Bound states of a network with five attractive vertices and four leads

The wires are AB, AD, AH, BC, FG, GH, HI, IK, IL of length 1; BE, CD, CF, EL, GJ of length 2. Half-infinite leads start at A, F, I and L. A continuous ψ has the energy ∫ψ′² + Σαψ(vertex)², with α = −1/2 at A, B, E, G and H; α = 0 at C and F; α = 1 at J and K; α = 2 at D and L; α = 3 at I. Count the levels λ = −κ² below the continuum, and bound them.

Bounds on λ and κ are rounded outwards (lower ones down, upper ones up), and for the supersolution κ coth κℓ is rounded down and κ/sinh κℓ up. Percentages and factors come from the printed bounds, and are rounded up.

For given vertex values, named after the vertices, the least energy is approached with ψ linear on the wires and nearly constant on the leads:

5A²/2 + 2B² + 2C² + 7D²/2 + E²/2 + 3F²/2 + 2G² + 5H²/2 + 6I² + 3J²/2 + 2K² + 7L²/2 − 2AB − 2AD − 2AH − 2BC − BE − CD − CF − EL − 2FG − 2GH − GJ − 2HI − 2IK − 2IL
= (3/2)(J − G/3)² + 2(K − I/2)² + (7/2)(D − 2A/7 − C/7)² + (1/2)(E − B − L)² + (3/2)(F − C/3 − 2G/3)² + (7/6)(G − 2C/7 − 6H/7)² + (11/2)(I − 2H/11 − 2L/11)² + (31/11)(L − 11B/62 − 2H/31)² + (31/14)(A − 14B/31 − 2C/31 − 14H/31)² + (119/124)(B − 132C/119 − 60H/119)² + (5275/11067)(C − 9816H/5275)² − (9461/10550)H².

With one negative square, there is exactly one negative level.

Cutting every wire at its midpoint lowers all levels, and forcing ψ = 0 at a vertex's neighbours raises the lowest. Either way, each attractive vertex is left at the centre of a star, whose κ solves one equation.

vertex | cut star | pinned star
A | κ[1 + 3 tanh(κ/2)] = 1/2, κ ≤ 0.335 | unbound: Σ1/ℓ = 3 ≥ 1/2
B, G | κ[2 tanh(κ/2) + tanh(κ)] = 1/2, κ ≤ 0.514 | unbound: Σ1/ℓ = 5/2 ≥ 1/2
E | κ[2 tanh(κ)] = 1/2, κ ≤ 0.522 | unbound: Σ1/ℓ = 1 ≥ 1/2
H | κ[3 tanh(κ/2)] = 1/2, κ ≤ 0.586 | unbound: Σ1/ℓ = 3 ≥ 1/2

So λ₁ ≥ −0.344. No pinned star binds, though the network does.

For given vertex values, the least energy plus κ²∫ψ² is a quadratic form. Its matrix Q has the diagonal α + κ×(leads) + Σκ coth κℓ and the off-diagonals −κ/sinh κℓ. At κ = 0.13, (κ coth κℓ, κ/sinh κℓ) is (1.005, 0.998) for ℓ = 1; (0.511, 0.495) for ℓ = 2. Rounded down and applied to (75, 102, 74, 32, 116, 65, 70, 64, 15, 23, 8, 20), Q gives

A: 2.645×75 − 0.998×(102 + 32 + 64) = 0.771
B: 2.021×102 − 0.998×(75 + 74) − 0.495×116 = 0.02
C: 2.027×74 − 0.998×102 − 0.495×(32 + 65) = 0.187
D: 3.516×32 − 0.998×75 − 0.495×74 = 1.032
E: 0.522×116 − 0.495×(102 + 20) = 0.162
F: 1.646×65 − 0.495×74 − 0.998×70 = 0.5
G: 2.021×70 − 0.998×(65 + 64) − 0.495×23 = 1.343
H: 2.515×64 − 0.998×(75 + 70 + 15) = 1.28
I: 6.145×15 − 0.998×(64 + 8 + 20) = 0.359
J: 1.511×23 − 0.495×70 = 0.103
K: 2.005×8 − 0.998×15 = 1.07
L: 3.646×20 − 0.495×116 − 0.998×15 = 0.53

Such a positive vector with no negative row (a supersolution) makes Q positive semidefinite, so λ₁ ≥ −0.0169. In general Q has one negative pivot for each level below −κ². Take the pivots from A to L.

At κ = 0.115 they are 2.63, 1.64, 1.41, 2.67, 0.276, 1.37, 1.29, 0.589, 4.44, 0.840, 1.74, 0.024, and at 0.114 the negative one is L's −0.053, so −0.01323 ≤ λ₁ ≤ −0.01299.

Against that upper bound, κ² of the deepest cut star overstates the binding energy by at most a factor of 27, and the supersolution, with κ set just above the numerical ground state's, overstates it by at most 31%.

With R the inverse of the zero-energy form's matrix, changing one α by −1/Rᵥᵥ makes that form singular, and a level passes through zero.

vertex | α | Rᵥᵥ | the count becomes
A | −1/2 | −2.00846 | 0 for α ≥ about −0.00211
B | −1/2 | −3.732 | 0 for α ≥ about −0.232
C | 0 | −1.763 | 0 for α ≥ about 0.567
D | 2 | −0.1107 | 0 for α ≥ about 11.0
E | −1/2 | −3.259 | 0 for α ≥ about −0.193
F | 0 | −1.043 | 0 for α ≥ about 0.959
G | −1/2 | −1.122 | 0 for α ≥ about 0.391
H | −1/2 | −1.115 | 0 for α ≥ about 0.397
I | 3 | 0.1121 | 2 for α < about −5.92
J | 1 | 0.5420 | 2 for α < about −0.845
K | 1 | 0.5280 | 2 for α < about −0.894
L | 2 | 0.1672 | 2 for α < about −3.98